Temple's inequality for the three-state quantum Potts model on a star with four arms

The bonds ⟨ij⟩ are 1–2, 1–3, 1–4, 1–5. Each site has one of three colours. A bond with equal colours has energy J, and each change of one site's colour has amplitude −h. Enclose the lowest eigenvalue E₀ for
  (a) J = −3; h = 1 on site 1 and 2 elsewhere
  (b) J = −6; h = 1 on site 1 and 3 elsewhere

Bounds on energies and overlaps are rounded outwards (lower ones down, upper ones up). Percentages come from the rounded numbers as printed.

(a) No off-diagonal element is positive, so by Perron–Frobenius some ground state is nonnegative and has every symmetry. Up to the site permutations (2 3 4 5) and (2 3), and renaming the colours, the amplitudes (with their weights) are ψ₁ on AAAAA (3), ψ₂ on AAAAB (24), ψ₃ on AAABB (36), ψ₄ on AAABC (36), ψ₅ on AABBB (24), ψ₆ on AABBC (72), ψ₇ on ABBBB (6), ψ₈ on ABBBC (24), ψ₉ on ABBCC (18). The weight w counts the configurations that share an amplitude. H is symmetric for the squared norm Σ wψ², and ⟨H⟩ = Σ wψ(Hψ)/Σ wψ². On the amplitudes, H acts as
  (Hψ)₁ = −12ψ₁ − 16ψ₂ − 2ψ₇
  (Hψ)₂ = −2ψ₁ − 11ψ₂ − 6ψ₃ − 6ψ₄ − ψ₅ − ψ₈
  (Hψ)₃ = −4ψ₂ − 7ψ₃ − 4ψ₄ − 4ψ₅ − 4ψ₆ − ψ₉
  (Hψ)₄ = −4ψ₂ − 4ψ₃ − 6ψ₄ − 10ψ₆
  (Hψ)₅ = −ψ₂ − 6ψ₃ − 3ψ₅ − 6ψ₆ − 2ψ₇ − 3ψ₈
  (Hψ)₆ = −2ψ₃ − 5ψ₄ − 2ψ₅ − 8ψ₆ − 2ψ₈ − 2ψ₉
  (Hψ)₇ = −ψ₁ − 8ψ₅ − ψ₇ − 8ψ₈
  (Hψ)₈ = −ψ₂ − 3ψ₅ − 6ψ₆ − 2ψ₇ − 6ψ₉
  (Hψ)₉ = −2ψ₃ − 8ψ₆ − 8ψ₈

Delete row and column 2. What is left maps (1, 5, 5, 5, 5, 4, 4, 4) to (−20, −99, −100, −95, −101, −77, −77, −82), so none of its levels is below the smallest entry-by-entry ratio of the second vector to the first (Barta). By interlacing, the second level of these equations is at least β = −41/2. Then ⟨(H − E₀)(H − β)⟩ ≥ 0 gives E₀ ≥ ⟨H⟩ − σ²/(β − ⟨H⟩), for a state of variance σ² with ⟨H⟩ < β (Temple), while E₀ ≤ ⟨H⟩.

ψ = (4, 3, 2, 2, 1, 1, 1, 1, 1) has Hψ = (−98, −67, −43, −42, −29, −28, −21, −20, −20), and
  ⟨ψ|ψ⟩ = 48 + 216 + 144 + 144 + 24 + 72 + 6 + 24 + 18 = 696
  ⟨ψ|Hψ⟩ = −1176 − 4824 − 3096 − 3024 − 696 − 2016 − 126 − 480 − 360 = −15798
  ⟨Hψ|Hψ⟩ = 28812 + 107736 + 66564 + 63504 + 20184 + 56448 + 2646 + 9600 + 7200 = 362694
So ⟨H⟩ = −15798/696 = −2633/116 ≤ −22.6982 and σ² = 362694/696 − (15798/696)² ≈ 5.9003. In terms of the three sums, Temple's bound is (β⟨ψ|Hψ⟩ − ⟨Hψ|Hψ⟩)/(β⟨ψ|ψ⟩ − ⟨ψ|Hψ⟩), so E₀ ≥ [−(41/2)·(−15798) − 362694]/[−(41/2)·696 + 15798] = −863/34 ≥ −25.3824.

ψ = (14, 9, 6, 6, 4, 4, 3, 3, 3) has Hψ = (−318, −206, −137, −136, −96, −94, −73, −69, −68), and
  ⟨ψ|ψ⟩ = 588 + 1944 + 1296 + 1296 + 384 + 1152 + 54 + 216 + 162 = 7092
  ⟨ψ|Hψ⟩ = −13356 − 44496 − 29592 − 29376 − 9216 − 27072 − 1314 − 4968 − 3672 = −163062
  ⟨Hψ|Hψ⟩ = 303372 + 1018464 + 675684 + 665856 + 221184 + 636192 + 31974 + 114264 + 83232 = 3750222
So ⟨H⟩ = −163062/7092 = −9059/394 ≤ −22.9923 and σ² = 3750222/7092 − (163062/7092)² ≈ 0.1463. Then E₀ ≥ [−(41/2)·(−163062) − 3750222]/[−(41/2)·7092 + 163062] ≥ −23.0511. This state's squared overlap with the ground state is at least (β − ⟨H⟩)/(β − E₀) (Eckart), and so by the lower bound at least 0.976.

Hence −23.0511 ≤ E₀ ≤ −22.9923, a gap of 0.53% of the trial energy's depth below the best unsymmetrized configuration (at −12). Numerically (uncertified) E₀ ≈ −23.0029, so the lower bound has 82% of the slack.

(b) Now
  (Hψ)₁ = −24ψ₁ − 24ψ₂ − 2ψ₇
  (Hψ)₂ = −3ψ₁ − 21ψ₂ − 9ψ₃ − 9ψ₄ − ψ₅ − ψ₈
  (Hψ)₃ = −6ψ₂ − 13ψ₃ − 6ψ₄ − 6ψ₅ − 6ψ₆ − ψ₉
  (Hψ)₄ = −6ψ₂ − 6ψ₃ − 12ψ₄ − 14ψ₆
  (Hψ)₅ = −ψ₂ − 9ψ₃ − 6ψ₅ − 9ψ₆ − 3ψ₇ − 4ψ₈
  (Hψ)₆ = −3ψ₃ − 7ψ₄ − 3ψ₅ − 13ψ₆ − 3ψ₈ − 3ψ₉
  (Hψ)₇ = −ψ₁ − 12ψ₅ − ψ₇ − 12ψ₈
  (Hψ)₈ = −ψ₂ − 4ψ₅ − 9ψ₆ − 3ψ₇ − 9ψ₉
  (Hψ)₉ = −2ψ₃ − 12ψ₆ − 12ψ₈

Delete row and column 2. What is left maps (1, 1, 1, 1, 1, 1, 1, 1) to (−26, −32, −32, −31, −32, −26, −25, −26), so β = −32.

ψ = (4, 2, 1, 1, 1, 1, 0, 0, 0) has Hψ = (−144, −73, −43, −44, −26, −26, −16, −15, −14), and
  ⟨ψ|ψ⟩ = 48 + 96 + 36 + 36 + 24 + 72 = 312
  ⟨ψ|Hψ⟩ = −1728 − 3504 − 1548 − 1584 − 624 − 1872 = −10860
  ⟨Hψ|Hψ⟩ = 62208 + 127896 + 66564 + 69696 + 16224 + 48672 + 1536 + 5400 + 3528 = 401724
So ⟨H⟩ = −10860/312 = −905/26 ≤ −34.8076 and σ² = 401724/312 − (10860/312)² ≈ 76.0015. Then E₀ ≥ [−32·(−10860) − 401724]/[−32·312 + 10860] = −4517/73 ≥ −61.8768.

ψ = (16, 9, 5, 5, 3, 3, 2, 2, 2) has Hψ = (−604, −332, −187, −186, −113, −110, −78, −72, −70), and
  ⟨ψ|ψ⟩ = 768 + 1944 + 900 + 900 + 216 + 648 + 24 + 96 + 72 = 5568
  ⟨ψ|Hψ⟩ = −28992 − 71712 − 33660 − 33480 − 8136 − 23760 − 936 − 3456 − 2520 = −206652
  ⟨Hψ|Hψ⟩ = 1094448 + 2645376 + 1258884 + 1245456 + 306456 + 871200 + 36504 + 124416 + 88200 = 7670940
So ⟨H⟩ = −206652/5568 ≤ −37.1142 and σ² = 7670940/5568 − (206652/5568)² ≈ 0.2176. Then E₀ ≥ [−32·(−206652) − 7670940]/[−32·5568 + 206652] ≥ −37.1568. This state's squared overlap with the ground state is at least 0.991.

Hence −37.1568 ≤ E₀ ≤ −37.1142, a gap of 0.32% of the trial energy's depth below the best unsymmetrized configuration (at −24). Numerically E₀ ≈ −37.1245, so the lower bound has 76% of the slack.